Testing the textbook uncertainty estimate for a Mie (4, 3) potential in three dimensions

(a) A particle in three dimensions has H = −∇² + V with V = 36/r⁴ − 48/r³ (ħ²/2m = 1). E₀ is its lowest energy. The kinetic energy here is at least (9/4)/⟨r²⟩. Let C be the minimum over s > 0 of F = 9/(4s²) + V(s). Prove or refute the claim E₀ ≥ C.
(b) As in (a), with V = 100/r⁴ − 400/(3r³).
(c) As in (a), with V = 225/r⁴ − 300/r³.

Bounds, including those on C, are rounded outwards (lower ones down, upper ones up). Gaps and percentages come from the rounded numbers as printed.

(a) The ground state has no node, so work among radial states. Here ∇²ψ = ψ″ + 2ψ′/r, with weight r².

Jensen's inequality would settle it if V were convex in r², but −48/r³ is concave in it. Here F = 9/(4s²) − 48/s³ + 36/s⁴, and
  s⁴(F + 197/20) = 197s⁴/20 + 9s²/4 − 48s + 36 = (197/20)(s² − 11/10)² + (598/25)(s − 300/299)² + 737/598000 ≥ 0
while F(17/16) = 576/289 − 196608/4913 + 2359296/83521 < −9.77. So C is at most that, and at least −197/20 = −9.85.

For real W(r), integrating ‖ψ′ + Wψ‖² by parts gives H = A†A + U, with A = d/dr + W and U = V + div W − W², where div W = W′ + 2W/r (it is enough to treat ψ that vanish near r = 0). As A†A ≥ 0, E₀ ≥ inf U, and a number lies under U if the difference can be written with no negative term. With W = b/r + a/r², U = (b − b²)/r² − (2ab + 48)/r³ + (36 − a²)/r⁴, and inf U is largest near a = −6.00 and b = 5.73. For W = 6/r − 6/r²,
  div W = 6/r² and W² = 36/r² − 72/r³ + 36/r⁴
  U = 24/r³ − 30/r²
  r³(U + 125/18) = 125r³/18 − 30r + 24 = (r − 6/5)²(125r/18 + 50/3) ≥ 0
so E₀ ≥ −125/18 > −6.95. That exceeds C, so the claim is true here.

Upper bound. The mean energy of any trial state is at least E₀. Take ψ = φ = r⁷ e^(−6r), so that ψ′/φ = 7/r − 6. Averaging over the normalized φ², ⟨rⁿ⁺¹⟩/⟨rⁿ⟩ = (n + 17)/12, so ⟨1/r⁴⟩ = 216/455, ⟨1/r³⟩ = 18/35, ⟨1/r²⟩ = 3/5 and ⟨1/r⟩ = 3/4. Then
  kinetic = ⟨36 − 84/r + 49/r²⟩ = 36 − 63 + 147/5 = 12/5
  potential = ⟨−48/r³ + 36/r⁴⟩ = −864/35 + 7776/455 = −3456/455
and E₀ ≤ 12/5 − 3456/455 = −2364/455 < −5.19.

So −6.95 ≤ E₀ ≤ −5.19, a gap of 33% of the binding energy. Numerically (uncertified) E₀ ≈ −5.364. On the same scale the lower bound misses it by 30%, and the upper by 3.2%. C ≈ −9.821 lies below the numerical E₀ by 83% of that scale.

(b) Jensen's inequality would settle it if V were convex in r², but −400/(3r³) is concave in it. Here F = 9/(4s²) − 400/(3s³) + 100/s⁴, and
  s⁴(F + 187/6) = 187s⁴/6 + 9s²/4 − 400s/3 + 100 = (187/6)(s² − 1)² + (775/12)(s − 32/31)² + 1/62 ≥ 0
while F(1) = 9/4 − 400/3 + 100 = −373/12 < −31.08. So C is at most that, and at least −187/6 > −31.17.

With W = b + a/r², U = −b² + 2b/r − 2ab/r² − 400/(3r³) + (100 − a²)/r⁴, and inf U is largest near a = −5.13 and b = 4.87. For W = 5 − 5/r²,
  div W = 10/r and W² = 25 − 50/r² + 25/r⁴
  U = −25 + 10/r + 50/r² − 400/(3r³) + 75/r⁴
  r⁴(U + 25) = 10r³ + 50r² − 400r/3 + 75 = (r − 1)²(10r + 205/3) + (5/3)(r − 2)² ≥ 0
so E₀ ≥ −25. That exceeds C, so the claim is true here.

Upper bound. Take ψ = φ = r¹³ e^(−12r), so that ψ′/φ = 13/r − 12. Averaging over the normalized φ², ⟨rⁿ⁺¹⟩/⟨rⁿ⟩ = (n + 29)/24, so ⟨1/r⁴⟩ = 1536/2275, ⟨1/r³⟩ = 64/91, ⟨1/r²⟩ = 16/21 and ⟨1/r⟩ = 6/7. Then
  kinetic = ⟨144 − 312/r + 169/r²⟩ = 144 − 1872/7 + 2704/21 = 16/3
  potential = ⟨−400/(3r³) + 100/r⁴⟩ = −25600/273 + 6144/91 = −1024/39
and E₀ ≤ 16/3 − 1024/39 = −272/13 < −20.92.

So −25.00 ≤ E₀ ≤ −20.92, a gap of 33% of the zero-point energy (12.2). Numerically (uncertified) E₀ ≈ −21.106. On the same scale the lower bound misses it by 32%, and the upper by 1.5%. C ≈ −31.109 lies below the numerical E₀ by 82% of that scale.

(c) Jensen's inequality would settle it if V were convex in r², but −300/r³ is concave in it. Here F = 9/(4s²) − 300/s³ + 225/s⁴, and
  s⁴(F + 583/8) = 583s⁴/8 + 9s²/4 − 300s + 225 = (583/8)(s² − 1)² + 148(s − 75/74)² + 29/296 ≥ 0
while F(1) = 9/4 − 300 + 225 = −291/4 = −72.75. So C is at most that, and at least −583/8 > −72.88.

With W = b + a/r², U = −b² + 2b/r − 2ab/r² − 300/r³ + (225 − a²)/r⁴, and inf U is largest near a = −8.00 and b = 7.73. For W = 7 − 7/r²,
  div W = 14/r and W² = 49 − 98/r² + 49/r⁴
  U = −49 + 14/r + 98/r² − 300/r³ + 176/r⁴
  r⁴(U + 123/2) = 25r⁴/2 + 14r³ + 98r² − 300r + 176 = (r − 1)²(25r²/2 + 39r + 183/2) + 72(r − 13/12)² ≥ 0
so E₀ ≥ −123/2 = −61.5. That exceeds C, so the claim is true here.

Upper bound. Take ψ = φ = r²⁰ e^(−19r), so that ψ′/φ = 20/r − 19. Averaging over the normalized φ², ⟨rⁿ⁺¹⟩/⟨rⁿ⟩ = (n + 43)/38, so ⟨1/r⁴⟩ = 130321/167895, ⟨1/r³⟩ = 6859/8610, ⟨1/r²⟩ = 722/861 and ⟨1/r⟩ = 19/21. Then
  kinetic = ⟨361 − 760/r + 400/r²⟩ = 361 − 14440/21 + 288800/861 = 361/41
  potential = ⟨−300/r³ + 225/r⁴⟩ = −68590/287 + 651605/3731 = −34295/533
and E₀ ≤ 361/41 − 34295/533 = −722/13 < −55.53.

So −61.50 ≤ E₀ ≤ −55.53, a gap of 31% of the zero-point energy (19.3). Numerically (uncertified) E₀ ≈ −55.735. On the same scale the lower bound misses it by 30%, and the upper by 1.1%. C ≈ −72.761 lies below the numerical E₀ by 88% of that scale.